The order of the low levels of He₃H⁵⁺ (right-angled pyramid, R = 1.25 bohr)

Two electrons move in the continuum around fixed nuclei: He(1), He(2) and He(3) are each a distance R from H, in three perpendicular directions, where R = 1.25. In atomic units Ĥ = h₁ + h₂ + 1/r₁₂, with h = −∇²/2 − 1/r_H − 2/r_He(1) − 2/r_He(2) − 2/r_He(3). Energies omit the nuclear repulsion, 3·2/1.25 + 3·4/1.7678 ≈ 11.588. The point group is C3v, with H at (0, 0, −0.62), He(1) at (1.02, 0, 0.10), He(2) at (−0.51, 0.88, 0.10) and He(3) at (−0.51, −0.88, 0.10). Levels are numbered 1¹A₁, 2¹A₁, … in each sector. How much of their order can be proved?

Bounds are rounded outwards (lower ones down, upper ones up). Gaps come from the printed numbers.

The states of h below −2.03 are counted by the eigenvalues above 1 of its Birman–Schwinger kernel. Expanding that in 1540 Sturmians, with a bound on the rest, shows that eigenvalue number 13 is at most 0.962, so there are only 12: 4×a₁ + 4×e. Gaussian orbitals |i⟩ approximate those, and 3×a₁ + 2×e more allow for correlation. Bounds on their residuals prove h ≥ Σ eᵢ|i⟩⟨i| − 2.03(1 − P), where P projects on all 19. These are the main ones used below, with their radius about the centre of charge, their mean inverse distance from each kind of centre (which shows where they sit) and their e:

orbital | √⟨r²⟩ | ⟨1/r_H⟩ | ⟨1/r_He(1)⟩ | e
1a₁ | 1.01 | 1.15 | 1.04 | −5.785
1e | 1.24 | 0.81 | 1.14 | −4.716
2a₁ | 1.33 | 1.29 | 0.75 | −3.629
3a₁ | 1.74 | 0.78 | 0.71 | −2.855
2e | 1.7 | 0.65 | 0.70 | −2.719

Without repulsion a configuration has its bare energy, the sum of its e. A state with an electron outside P is only known to lie above −5.785 − 2.03 = −7.815, a ceiling on every bound from these orbitals. Bazley's projection restores part of the repulsion: by Cauchy–Schwarz, 1/r₁₂ is at least the operator that is (Q r₁₂ Q)⁻¹ on a set Q of configurations and 0 elsewhere, so that replacement lowers every level. Here Q holds all 361 products, and the true Ĥ in the same space gives upper bounds (11 s). Each gap is relative to the level's distance below the one-electron ion at −5.784.

level | leading configuration (uncertified) | its bare energy | lower | upper | gap
1¹A₁ | (1a₁)² 97% | −5.785 − 5.785 = −11.570 | −10.704 | −10.663 | 0.84%
1³E | 1a₁ 1e over 99% | −5.785 − 4.716 = −10.501 | −9.885 | −9.865 | 0.49%
1¹E | 1a₁ 1e 89% | −5.785 − 4.716 = −10.501 | −9.609 | −9.531 | 2.1%
1³A₂ | (1e)² over 99% | −4.716 − 4.716 = −9.432 | −8.862 | −8.838 | 0.79%
1³A₁ | 1a₁ 2a₁ 99% | −5.785 − 3.629 = −9.414 | −8.770 | −8.750 | 0.67%
2¹E | (1e)² 84% | −4.716 − 4.716 = −9.432 | −8.659 | −8.567 | 3.3%
2¹A₁ | 1a₁ 2a₁ 80% | −5.785 − 3.629 = −9.414 | −8.653 | −8.595 | 2.1%
3¹A₁ | (1e)² 72% | −4.716 − 4.716 = −9.432 | −8.466 | −8.347 | 4.6%
2³A₁ | 1a₁ 3a₁ 96% | −5.785 − 2.855 = −8.640 | −8.076 | −8.044 | 1.4%
4¹A₁ | 1a₁ 3a₁ 82% | −5.785 − 2.855 = −8.640 | −7.963 | −7.891 | 3.4%
2³E | 1a₁ 2e 98% | −5.785 − 2.719 = −8.504 | −7.942 | −7.902 | 1.9%
3¹E | 1a₁ 2e 79% | −5.785 − 2.719 = −8.504 | −7.892 | −7.828 | 3.1%

The same calculation puts every other level at −7.815 or above, so exactly 4·1 + 3·2 + 3·3 + 2·6 = 31 states lie lower, counting each level's spin and spatial degeneracy. The proved order is 1¹A₁ < 1³E < 1¹E < 1³A₂ < 1³A₁ < {2¹E, 2¹A₁} < 3¹A₁ < 2³A₁ < {4¹A₁, 2³E, 3¹E}, with chains of overlapping enclosures in braces. Within braces, 2³E lies below 3¹E.

Separate Temple–Lehmann bounds with correlated Gaussians narrow 1¹A₁ to [−10.6680301, −10.6679845], 1³E to [−9.867738, −9.867614] and 1¹E to [−9.544133, −9.543760].

Where one configuration makes up at least half of both a triplet and a singlet of the same symmetry, the best of these enclosures test Hund's rule. The means are those of the pure configuration in each spin:

configuration | levels | ⟨r₁₂⟩ | ⟨1/r₁₂⟩ | singlet − triplet | lower level
1a₁ 1e | 1³E, 1¹E | 1.73, 1.21 | 0.646, 1.11 | [0.323481, 0.323978] | triplet
1a₁ 2a₁ | 1³A₁, 2¹A₁ | 1.68, 1.41 | 0.681, 0.935 | [0.097, 0.175] | triplet
1a₁ 3a₁ | 2³A₁, 4¹A₁ | 1.88, 1.79 | 0.624, 0.804 | [0.081, 0.185] | triplet
1a₁ 2e | 2³E, 3¹E | 1.88, 1.83 | 0.619, 0.717 | [0.010, 0.114] | triplet